Casimir inequalities for the spin-½ Heisenberg J₂–J₃ chain

Each site n ∈ ℤ has a spin Sₙ of length ½ (ħ = 1), and

H = Σₙ [Sₙ·Sₙ₊₂ + Sₙ·Sₙ₊₃].

Bound the ground-state energy per site, e, in exact rationals by adding angular momenta.

Bounds and percentage ranges are rounded outwards (lower ends down, upper ends up), but a fraction's decimal after ≈ is rounded to the nearest. The gap and percentages come from the printed bounds.

Averaged over n, let x = ⟨Sₙ·Sₙ₊₂⟩ and y = ⟨Sₙ·Sₙ₊₃⟩, so that e = x + y. A block here is two groups of spins, with one coupling inside each and one between them. The pairs in a group of total length A add up to [A(A + 1) − Σs(s + 1)]/2, and groups of lengths A ≥ B have a scalar product in [−B(A + 1), AB]. A block's lowest level is a linear inequality on the means, and a linear program combines these.

Single bonds give x ≥ −3/4 and y ≥ −3/4, so e ≥ −3/4 − 3/4 = −3/2 = −1.5.

Blocks of three spins:
- S₄·(S₁ + S₂) ≥ −½×(1 + 1), so x + y ≥ −1 (the last optimum had −3/2).
Then e = (x + y) ≥ −1. An optimal point is x = −1/2, y = −1/2.

Blocks of four spins:
- S₄·(S₁ + S₂ + S₆) ≥ −½×(3/2 + 1), so 2x + y ≥ −5/4 (was −3/2).
- S₄·(S₁ + S₂ + S₇) ≥ −½×(3/2 + 1), so x + 2y ≥ −5/4 (was −3/2).
Then e = (1/3)(2x + y) + (1/3)(x + 2y) ≥ −5/12 − 5/12 = −5/6 ≈ −0.8333. An optimal point is x = −5/12, y = −5/12.

Blocks of five spins:
- S₄·(S₁ + S₂ + S₆ + S₇) ≥ −½×(2 + 1), so x + y ≥ −3/4 (was −5/6).
Then e = (x + y) ≥ −3/4 = −0.75. An optimal point is x = −1/2, y = −1/4. Such blocks of six gain nothing in x and y alone.

Bring in the uncoupled p = ⟨Sₙ·Sₙ₊₁⟩, q = ⟨Sₙ·Sₙ₊₄⟩, r = ⟨Sₙ·Sₙ₊₅⟩ and t = ⟨Sₙ·Sₙ₊₆⟩, which must cancel in the end:
- With S₁ + S₂ + S₃ + S₆ of length 0, 1 or 2, −4 S₇·(S₁ + S₂ + S₃ + S₆) + S₁·S₂ + S₁·S₃ + S₁·S₆ + S₂·S₃ + S₂·S₆ + S₃·S₆ is at least 0 − 3/2 = −3/2, −2 − 1/2 = −5/2 or −4 + 3/2 = −5/2, so x + y − 2p − 3q − 3r − 4t ≥ −5/2.
- With S₁ + S₂ + S₆ + S₇ of length 0, 1 or 2, 4 S₄·(S₁ + S₂ + S₆ + S₇) + S₁·S₂ + S₁·S₆ + S₁·S₇ + S₂·S₆ + S₂·S₇ + S₆·S₇ is at least 0 − 3/2 = −3/2, −4 − 1/2 = −9/2 or −6 + 3/2 = −9/2, so 8x + 8y + 2p + q + 2r + t ≥ −9/2.
- With S₁ + S₃ + S₇ of length ½ or 3/2, −3 S₂·(S₁ + S₃ + S₇) + S₁·S₃ + S₁·S₇ + S₃·S₇ is at least −3/4 − 3/4 = −3/2 or −9/4 + 3/4 = −3/2, so x − 6p + q − 3r + t ≥ −3/2.
- With S₂ + S₅ of length 0 or 1, −2 S₁·(S₂ + S₅) + S₂·S₅ is at least 0 − 3/4 = −3/4 or −1 + 1/4 = −3/4, so y − 2p − 2q ≥ −3/4.
- With S₁ + S₂ of length 0 or 1, −2 S₇·(S₁ + S₂) + S₁·S₂ is at least 0 − 3/4 = −3/4 or −1 + 1/4 = −3/4, so p − 2r − 2t ≥ −3/4.
- S₁·S₆ ≤ ½×½, so r ≤ 1/4.
Then e = (10/313)(x + y − 2p − 3q − 3r − 4t) + (37/313)(8x + 8y + 2p + q + 2r + t) + (7/313)(x − 6p + q − 3r + t) + (7/313)(y − 2p − 2q) + (2/313)(p − 2r − 2t) − (19/313)r ≥ −25/313 − 333/626 − 21/626 − 21/1252 − 3/626 − 19/1252 = −427/626 ≈ −0.6821. An optimal point is x = −287/1252, y = −567/1252, p = 153/1252, q = 33/1252, r = 1/4, t = 233/1252.

All two-group blocks of up to six among seven consecutive spins, with 6 unknowns, stay at −427/626. The uncoupled p, q, r and t were picked with hindsight, by trying subsets of the means in this program's certificate.

From above, take products of blocks in which two groups at full length are coupled to their least total spin. The projection theorem gives the moments, and a bond between blocks has their product. Periods of 1, 2, 3, 4 and 6 sites were searched.
- Single spins, repeated every six sites: point S₁, S₅, S₆ up and S₂, S₃, S₄ down. Then x = (−4×1/4 + 2×1/4)/6 = −1/12 and y = −1/4, so e ≤ −1/3 ≈ −0.3333.
- Pairs, repeated every two sites: couple S₁ with S₄ to a singlet, so that ⟨S₁·S₄⟩ = −3/4. Then x = 0 and y = (−3/4 + 0)/2 = −3/8, so e ≤ −3/8 = −0.375.
- Up to four spins, repeated every four sites: couple S₁ + S₆ (spin 1) with S₃ + S₄ (spin 1) to a singlet, so that, for example, ⟨S₁·S₃⟩ = −1/2. Then x = (−2×1/2 + 2×0)/4 = −1/4 and y = (−2×1/2 + 2×0)/4 = −1/4, so e ≤ −1/2 = −0.5.

Numerically, weighted clusters of 13 spins certify e ≥ −0.627 (1 s), and a matrix-product state of bond dimension 32 certifies e ≤ −0.600 (1 s). The gap between the rational bounds −427/626 and −1/2 is 0.182, about 30% of |e| ≈ 0.600. By the numerical bounds, the rational lower bound's own error is 30 to 46% of that gap.

The matrix-product state has x = −0.275, y = −0.325, p = 0.084, q = 0.022, r = 0.166 and t = 0.095 (uncertified). Its excess over −427/626, which includes its own error, is the sum of each inequality's slack times its multiplier:

inequality | slack | multiplier | product
x + y − 2p − 3q − 3r − 4t ≥ −5/2 | 0.788 | 10/313 | 0.025
8x + 8y + 2p + q + 2r + t ≥ −9/2 | 0.317 | 37/313 | 0.037
x − 6p + q − 3r + t ≥ −3/2 | 0.340 | 7/313 | 0.008
y − 2p − 2q ≥ −3/4 | 0.213 | 7/313 | 0.005
p − 2r − 2t ≥ −3/4 | 0.312 | 2/313 | 0.002
r ≤ 1/4 | 0.084 | 19/313 | 0.005

These products, from the rounded means, add up to 0.082.

With coupling J on the y bonds, e = x + Jy. Keep to coupled pairs. Other blocks then matter too:
- S₃·(S₁ + S₅) ≥ −½×(1 + 1), so x ≥ −1/2.
- S₄·(S₁ + S₇) ≥ −½×(1 + 1), so y ≥ −1/2.

J | optimal x, y | e ≥
0 to 1 | −1/2, −1/4 | −1/2 − (1/4)J
1 to 4 | −1/4, −1/2 | −1/4 − (1/2)J